The ground-state spin of Fe₁₂Cr₂ as a gyroelongated hexagonal bipyramid

Sites 1…12 are Fe³⁺ (s = 5/2); sites 13, 14 are Cr³⁺ (s = 3/2). H = Σ J Sᵢ·Sⱼ over 36 bonds (model values, cm⁻¹):
J = 50 on 1–7, 1–8, 2–8, 2–9, 3–9, 3–10, 4–10, 4–11, 5–11, 5–12, 6–7, 6–12
J = 12 on 1–13, 2–13, 3–13, 4–13, 5–13, 6–13, 7–14, 8–14, 9–14, 10–14, 11–14, 12–14
J = 10 on 1–2, 1–6, 2–3, 3–4, 4–5, 5–6, 7–8, 7–12, 8–9, 9–10, 10–11, 11–12
Without diagonalizing, which total spin from 0 to 33 has the least energy E(S)? M is the total Sᶻ.

Bounds are rounded outwards (lower ones down, upper ones up) unless marked “about”. Differences and the percentage come from the printed bounds.

Lieb–Mattis fails on the loop 1–2–8–1, with its 3 antiferromagnetic bonds. A best collinear state turns 7…13 down and frustrates 12 bonds, for an energy −5040 + 2×750 = −3540 and |M| = 0. A matrix-product state certifies E(0) ≤ −4166.1. Any sector with a lower bound above that is out.

Split H − 219M into solvable pieces and their symmetry images, whose minima add up to a lower bound. S(A) sums the spins on the sites A, and a ⊗ b → c gives the sizes of two spins and of their sum. M′ is a piece's own M:
  18 S₁·S₇ − 36M′ is least at 5/2 ⊗ 5/2 → 1: 18×(−7.75) − 36×1 = −175.5 [12 images]
  5 S(1,2,8)² − 25M′ is least at spin 3/2: 5×3.75 − 25×(3/2) = −18.75 [12 images]
  6 S(1,2)·S(8,13) − 24M′ is least at 5 ⊗ 4 → 3: 6×(−19) − 24×3 = −186 [12 images]
Bonds in several pieces get their full J: 18 + 2×10 + 2×6 = 50 on 1–7; 2×6 = 12 on 1–13 (and bonds equivalent by symmetry). The pieces' fields total 2×36 + 3×25 + 3×24 = 219 on 1…12; 6×24 = 144 on 13, 14. The field missing on single spins costs at most 2×75×(3/2) = 225. Subtract the squares' s(s+1) terms, 1575. The sum is −12×175.5 − 12×18.75 − 12×186 − 225 − 1575 = −6363, so at M = S, E(S) ≥ −6363 + 219S. That reaches −4166.1 at S ≈ 10.03, and excludes S ≥ 11.

A moment bound minimizes ⟨H⟩ requiring only ⟨O†O⟩ ≥ 0 for spin polynomials O of a given degree (at degree 3, scalars and vectors on connected sites), and that S² acts as S(S+1) in the moments used. Optimality adds two facts about a sector's lowest state: ⟨[H, Sᵢ·Sⱼ×Sₖ]⟩ = 0, and ⟨[O, [H, O]]⟩ ≥ 0 for O = Σ c Sᵢ·Sⱼ. Certified bounds on E(S) (costs are for S = 0), with a dash where one wasn't run:
S | multiplets | degree 1 (9 moments, <0.1 s) ≥ | degree 2 (231, 0.2 s) ≥ | + optimality (231, 0.3 s) ≥ | + degree 3 (2557, 12 s) ≥ | trial ≤
0 | 2.8×10⁷ | −5024.9 | −4181.7 | −4177.7 | −4166.9 | −4166.1
1 | 8.3×10⁷ | −5009.7 | −4166.5 | −4162.3 | −4150.8 | −4149.5
2 | 1.3×10⁸ | −4979.3 | −4135.5 | – | – | –
3 | 1.7×10⁸ | −4933.7 | −4088.4 | – | – | –
4 | 2.0×10⁸ | −4872.8 | −4025.2 | – | – | –
5 | 2.1×10⁸ | −4796.7 | −3945.7 | – | – | –
6 | 2.2×10⁸ | −4705.2 | −3849.6 | – | – | –
7 | 2.1×10⁸ | −4598.4 | −3736.9 | – | – | –
8 | 2.0×10⁸ | −4476.2 | −3607.6 | – | – | –
9 | 1.7×10⁸ | −4338.5 | −3461.6 | – | – | –
10 | 1.5×10⁸ | −4185.3 | −3298.9 | – | – | –
The spins not listed are already excluded.

Degree 1 removes none; degree 2 removes S = 2 to 10; optimality removes S = 1. E(0) is enclosed to 0.8 cm⁻¹ (0.019% of 4166.1). So the ground state has S = 0, as the collinear state suggests. The lowest level of another spin lies between −4150.8 + 4166.1 = 15.3 and −4149.5 + 4166.9 = 17.4 cm⁻¹ higher. In H − hM, no higher spin crosses before h = 15.3 cm⁻¹, about 16 T at g = 2 (0.9337 cm⁻¹ per tesla).

Uncertified, symmetrized ⟨Sᵢ·Sⱼ⟩ at S = 0 in the last relaxation (trial state in brackets), for one bond of each symmetry class: 5.48 (5.48) on 1–2, −7.17 (−7.17) on 1–7, −3.64 (−3.64) on 1–13.